Whole electrons as constraints: SiP⁻ as its bond stretches, (10e, 8o)

The bond length is set to r = 2, 4, 5 and 6.4 Å. At each point H is the Coulomb Hamiltonian of 10 electrons in the 8 active orbitals of a ¹A₁ CASSCF/cc-pVDZ solution, with 10 inner orbitals (6 a₁, 2 b₁, 2 b₂) kept full. This finite model is defined by its integrals in double precision, and its lower bounds say nothing about the continuum.

The active orbitals are rotated to diagonalize their Löwdin population on one side of the bond, A (Si), assigned to A if that exceeds ½, and made natural within each side. At 6.4 Å, A has orbitals 1, 2, 3 and 4 of these (C2v labels):
1 (a₁): Si 3sσ
2 (b₁): Si 3pπ
3 (b₂): Si 3pπ
4 (a₁): Si 3pσ
5 (a₁): P 3sσ
6 (a₁): P 3pσ
7 (b₁): P 3pπ
8 (b₂): P 3pπ

E(r) is H's lowest singlet eigenvalue, in millihartree (mEh) from −629.734 hartree, and the stretching energy is E(6.4 Å) − E(2 Å). Do the density-matrix lower bounds share out fractions of an electron, and what does it buy to forbid that?

Energy bounds are rounded outwards (lower ones down, upper ones up). The gaps and percentages that follow come from the printed numbers.

⟨H⟩ is linear in the one- and two-electron density matrices (the moments), so its minimum under conditions that every state obeys is a lower bound, here certified in interval arithmetic. The minimizing moments are called the optimum. With annihilators a, occupations n = a†a and their total N, ⟨B†B⟩ ≥ 0 for any linear combination B of monomials aa (D), a†a† (Q) or a†a (G). For aaa (T1) or a†aa (T2), the three-electron terms cancel in ⟨B†B + BB†⟩ ≥ 0. The moments are spin-invariant, and obey the sum rules ⟨X(N − 10)⟩ = ⟨XS_z⟩ = 0 for X = 1 or a†a.

A count K, meaning a sum of occupations with integer coefficients, has integer eigenvalues, so ⟨(K − j)(K − j − 1)⟩ ≥ 0 for every whole j. This cut is linear in the moments. It says that if ⟨K⟩ has the fractional part f, then K's variance is at least f(1 − f), where G only asks for 0.

Full CI gives a numerically exact trial state Ψ, and a stretching energy of 156.65 mEh. Each lower bound below is followed by its gap to the trial energy, as a share of that. N_A counts the active electrons on A, and is listed by its mean and variance (rounded and uncertified). A ! marks a variance that no state could have.
r | E ≤ | N_A in Ψ | E ≥ by DQG | its N_A | E ≥ by DQG+T1+T2 | its N_A
2 Å | 0.145 | 4.591, 0.778 | −8.00 (5.2%) | 4.594, 0.727 | −0.519 (0.42%) | 4.592, 0.768
4 Å | 144.46 | 4.851, 0.142 | 130.27 (9.1%) | 4.715, 0.088 ! | 137.81 (4.2%) | 4.738, 0.088 !
5 Å | 154.434 | 4.975, 0.026 | 141.35 (8.4%) | 4.752, 0.018 ! | 143.62 (6.9%) | 4.760, 0.012 !
6.4 Å | 156.795 | 4.999, 0.001 | 140.46 (10%) | 4.734, 0.000 ! | 141.26 (9.9%) | 4.739, 0.000 !
So at 6.4 Å, DQG and DQG+T1+T2 share the charge between the sides as no state or mixture of states could.

At 6.4 Å, Ψ has the leading weights |21112111⟩ 0.999, |21102211⟩ 0.00064 (digits are occupations), and the mean occupations 2.00, 1.00, 1.00, 1.00, 2.00, 1.00, 1.00, 1.00. The DQG optimum has 1.99, 0.97, 0.97, 0.81, 2.00, 1.01, 1.13, 1.13. A search over coefficients 0 and ±1 now adds, one at a time, cuts that are violated by over 0.001 (n with no arrow counts both spins). Each line describes the optimum under the cuts above it, only the first few are shown, and a sum marked ≈ was taken before rounding. From DQG, each line's cut is the best of up to six tried, except an opening one for N_A.

From DQG, where E ≥ 140.46:
K = N_A = n₁ + n₂ + n₃ + n₄ has the mean 1.990 + 0.967 + 0.967 + 0.810 ≈ 4.734 and, from its terms' variances and covariances, the variance 0.021 + 0.039 + 0.039 + 0.156 + 2(−0.005 − 0.005 − 0.011 + 0.037 − 0.072 − 0.072) ≈ 0.000, below 0.734×0.266 = 0.195 (in Ψ, 4.999 and 0.001). Imposing ⟨(K − 4)(K − 5)⟩ ≥ 0 gives E ≥ 156.757, with 99.8% of the gap closed.

From DQG+T1+T2, where E ≥ 141.26:
K = N_A = n₁ + n₂ + n₃ + n₄ has the mean 4.739 and the variance 0.000, below 0.739×0.261 = 0.193 (in Ψ, 4.999 and 0.001). Imposing ⟨(K − 4)(K − 5)⟩ ≥ 0 gives E ≥ 156.788, with 99.95% of the gap closed.

At 4 Å, the orbitals are 1 [Si 3sσ, a₁], 2 [Si 3pπ, b₁], 3 [Si 3pπ, b₂], 4 [Si 3pσ, a₁], 5 [P 3sσ, a₁], 6 [P 3pσ, a₁], 7 [P 3pπ, b₁] and 8 [P 3pπ, b₂], with the first 4 on A. Ψ has the leading weights |21112111⟩ 0.834, |21102211⟩ 0.139, |20112121⟩ 0.0067, |21012112⟩ 0.0067, and the mean occupations 1.99, 0.99, 0.99, 0.87, 2.00, 1.14, 1.01, 1.01. The DQG optimum has 1.99, 0.97, 0.97, 0.79, 2.00, 1.21, 1.04, 1.04.

From DQG, where E ≥ 130.27:
K = N_A = n₁ + n₂ + n₃ + n₄ has the mean 1.986 + 0.969 + 0.969 + 0.792 ≈ 4.715 and, from its terms' variances and covariances, the variance 0.026 + 0.039 + 0.039 + 0.192 + 2(−0.007 − 0.007 − 0.011 + 0.017 − 0.048 − 0.048) ≈ 0.088, below 0.715×0.285 = 0.204 (in Ψ, 4.851 and 0.142). Imposing ⟨(K − 4)(K − 5)⟩ ≥ 0 gives E ≥ 137.43, with 50% of the gap closed.
K = n₅↑ + n₆ + n₇ + n₈ has the mean 4.1694 and the variance 0.1392, below 0.1694×0.8306 = 0.1407 (in Ψ, 4.1495 and 0.1414). Imposing ⟨(K − 4)(K − 5)⟩ ≥ 0 gives E ≥ 137.48, with 51% of the gap closed so far.

From DQG+T1+T2, where E ≥ 137.81:
K = N_A = n₁ + n₂ + n₃ + n₄ has the mean 4.738 and the variance 0.088, below 0.738×0.262 = 0.193 (in Ψ, 4.851 and 0.142). Imposing ⟨(K − 4)(K − 5)⟩ ≥ 0 gives E ≥ 141.93, with 62% of the gap closed.
K = n₆ + n₇ + n₈ has the mean 3.1697 and the variance 0.1391, below 0.1697×0.8303 = 0.1409 (in Ψ, 3.1501 and 0.1413). Imposing ⟨(K − 3)(K − 4)⟩ ≥ 0 gives E ≥ 142.02, with 63% of the gap closed so far.

The lower bounds after a few rounds of such cuts, with the share of each gap that the cut for N_A alone closes, and that all of them close (– if the search found none violated by over 0.001 at the start, or there was no gap):
r | DQG and cuts | N_A alone | all cuts | DQG+T1+T2 and cuts | N_A alone | all cuts
2 Å | −7.92 (5.1%) | – | 1.0% | −0.519 (0.42%) | – | –
4 Å | 137.48 (4.5%) | 50% (E ≥ 137.43) | 51% | 142.02 (1.6%) | 62% (E ≥ 141.93) | 63%
5 Å | 153.284 (0.73%) | 91% (E ≥ 153.284) | 91% | 154.114 (0.20%) | 97% (E ≥ 154.114) | 97%
6.4 Å | 156.757 (0.024%) | 99.8% (E ≥ 156.757) | 99.8% | 156.788 (0.0045%) | 99.95% (E ≥ 156.788) | 99.95%

At 6.4 Å, DQG with cuts (0.4 s, the whole search included) is tighter than DQG+T1+T2 without (1.9 s). In this orbital space the stretching energy is at least 140.46 − 0.145 = 140.315 mEh by DQG, and at least 156.788 − 0.145 = 156.643 by DQG+T1+T2 and cuts.